Bound states of a waveguide dead end with one lead

↑ ·
A B

The lettered columns are 3 and 4 wide, and the row is 5 high. The arrow continues its row or column to infinity. With hard walls, bound the eigenvalues λₙ of −∇² below the continuum.

Bounds are rounded outwards (lower ones down, upper ones up). Gaps and percentages come from the printed numbers.

The lead is 3 wide, so the continuum's edge is π²/9 = 1.096623. Cutting off the lead and separating these pieces, with Neumann conditions on all sides that aren't entirely wall, can only lower any level that lies below the edge:

piece | size | hard on | levels/π²
A | 3×5 | left, bottom | (1/6)² + (1/10)² = 17/450; too high: (1/6)² + (3/10)² = 53/450
B | 4×5 | right, bottom, top | (1/8)² + (1/5)² = 89/1600; too high: (1/8)² + (2/5)² = 281/1600

With two values below 1/9, at most two levels lie there. Hard walls around AB (7×5, with 74/1225) prove at least one.

Cut each lead off. A hard wall at the cut raises the levels. A Robin wall with the coefficient κ = √(t − ε), where t is that lead's threshold, can only lower any level that lies below the energy ε. With ε at the edge, finite elements (Lehmann–Goerisch from below, Ritz from above) bracket the count:

lead kept, in widths | Robin levels ≥ | hard levels ≤ | count | time
0 | 0.5251, 1.045, 1.483 | 0.5963, 1.201 | 1 to 2 | 0.6 s
1/2 | 0.5602, 1.061, 1.366 | 0.5670, 1.130 | 1 to 2 | 0.6 s
3/2 | 0.5635, 1.070, 1.210 | 0.5637, 1.091, 1.368 | 2 | 0.7 s

Putting ε at each level gives the lower bounds below, and trial tails that decay at the rate κ give the upper ones. Binding is the edge minus the upper bound.

n | κ | lower | upper | binding/edge | gap/binding
1 | 0.73 | 0.563597 | 0.563599 | 48.6% | 0.00038%
2 | 0.1383 | 1.07746 | 1.07748 | 1.75% | 0.10%

So exactly two levels lie below the edge.